Ground state of 21 particles with the Riesz repulsion 1/r² on a cone

21 identical classical particles lie on the cone z = ρ, ρ ≤ 1 (ρ is the distance from the z axis). Each of the 210 pairs adds v = 1/r², with r the straight-line distance. Enclose the lowest energy E₀ over all configurations.

Bounds, including the cost of any other n, are rounded outwards (lower ones down, upper ones up) after allowing for numerical error, which can move even a round value. Gaps come from the printed bounds, and shares of the gap are rounded so that they add up.

The tangent in r² at r = 1.45 gives v ≥ 0.95124 − 0.22622r² (rounded outwards). All points lie in a ball of squared radius 1, so Σ_pairs r² ≤ 441, and E₀ ≥ 99. A regular 21-gon at ρ = 1 has the distances 0.298, 0.59, 0.868, 1.127, 1.36, 1.564, 1.732, 1.862, 1.95, 1.994. Unrounded, they give v = 11.2544, 2.87751, 1.32799, 0.787825, 0.540383, 0.408991, 0.333333, 0.288508, 0.263024, 0.251404, so E₀ ≤ 386.

The best of 600 numerical descents (point group Cs), with its particles grouped by place on the meridian, and with distances and energies from the unrounded positions:
particles | ρ | z | azimuths φ (°) | nearest r | Σv within
1 | 0 | 0 | – | 0.725 | 0
6 | 0.51 to 0.57 | 0.51 to 0.57 | 30 90 150 210 270 330 | 0.549 | 29.2885
14 | 1 | 1 | 0 26 52 77 103 129 155 180 206 231 257 283 309 334 | 0.444 | 113.7588
Pairs between rows add 10.2633 (1 with 2), 7.0000 (1 with 3), 81.0429 (2 with 3). The total, verified and rounded up, gives E₀ ≤ 241.354.

Let K(x, x′) = Σ_m K_m(s, s′) cos m(φ − φ′), s being the place on the meridian. If each K_m is a positive semidefinite form in a few functions of s, then Σ_ij K, with i = j included, is a sum of squares. Subtracting it and sharing the one-body terms among the pairs gives E₀ ≥ 210 min [v − 2K(x, x′) + W(x) + W(x′)] with W = −K(x, x)/20. With functions adapted to the trial configuration above, a semidefinite program picks K at sampled positions, and the minimum is then bounded rigorously on small cells that cover all positions. Its dual, the relaxed optimum, is a pair distribution that no configuration need have. The table gives its (uncertified) particle count and mean z in zones cut midway between the rows above. Gaps are relative to 21a|v′(a)| = 213, with a = 0.444 the median nearest distance.
functions for m = 0, 1, … | relaxed optimum | lower bound | gap | seconds
4 2 1 1 | 0.97 at ≈0, 2.02 at 0.43, 18.01 at 1 | 168.6 | 34% | 5.4
5 3 2 2 1 1 1 | 1.06 at ≈0, 4.43 at 0.5, 15.51 at 1 | 216.2 | 12% | 6.5
7 5 4 3 3 2 2 1 1 | 1.01 at ≈0, 5.43 at 0.53, 14.56 at 1 | 234.98 | 3.0% | 7.9
9 7 6 5 5 4 4 3 3 2 2 1 1 1 | 1 at ≈0, 6.45 at 0.54, 13.55 at 1 | 240.965 | 0.18% | 11
12 10 9 8 7 7 6 6 5 5 4 3 3 2 2 2 1 1 1 1 | 1 at ≈0, 6.38 at 0.54, 13.62 at 1 | 241.061 | 0.14% | 22

A harmonic costs nothing on a thin ring where its own sum vanishes. On the trial's largest row, the unrounded angles give Σ_ij cos m(φ − φ′) = 1×10⁻⁸, 3×10⁻⁶, 0.003, 6×10⁻⁸, 1×10⁻⁵, 0.001, 4×10⁻⁹, 0.002, 3×10⁻⁵, 3×10⁻⁷, 0.05, 0.0001, 3×10⁻⁶, 195.84 for m = 1 to 14. Of the best kernel's gap of 0.293 (with shares from unrounded values), 31% is the trial's Σ_ij K, led by m = 0 (27%). Passing from sampled positions to whole cells loses 44%, and the rest is pairs above the minimum.

The number n of particles with z < 0.78125 is 7 in the trial and 7.38 in the best kernel's relaxed optimum. Once n is fixed, pairs with two, one or no particles there can have separate minima. For n = 7 a new kernel gives 21 × 1.001102 + 98 × 1.155302 + 91 × 1.176129 ≥ 241.270. One more kernel is made for n = 0 to 6 together and one for n = 8 to 21 together (70 s in all), and each n takes the best bound from any kernel, the earlier ones included:
n | E, at least
0 to 4 | 250.911
5 | 247.833
6 | 244.077
7 | 241.270
8 | 241.513
9 | 242.944
10 to 21 | 244.364
Every ground state thus has n = 7, and any other n costs at least 0.15 more. In all, 241.270 ≤ E₀ ≤ 241.354, a gap of 0.039% against the tangent's 67%.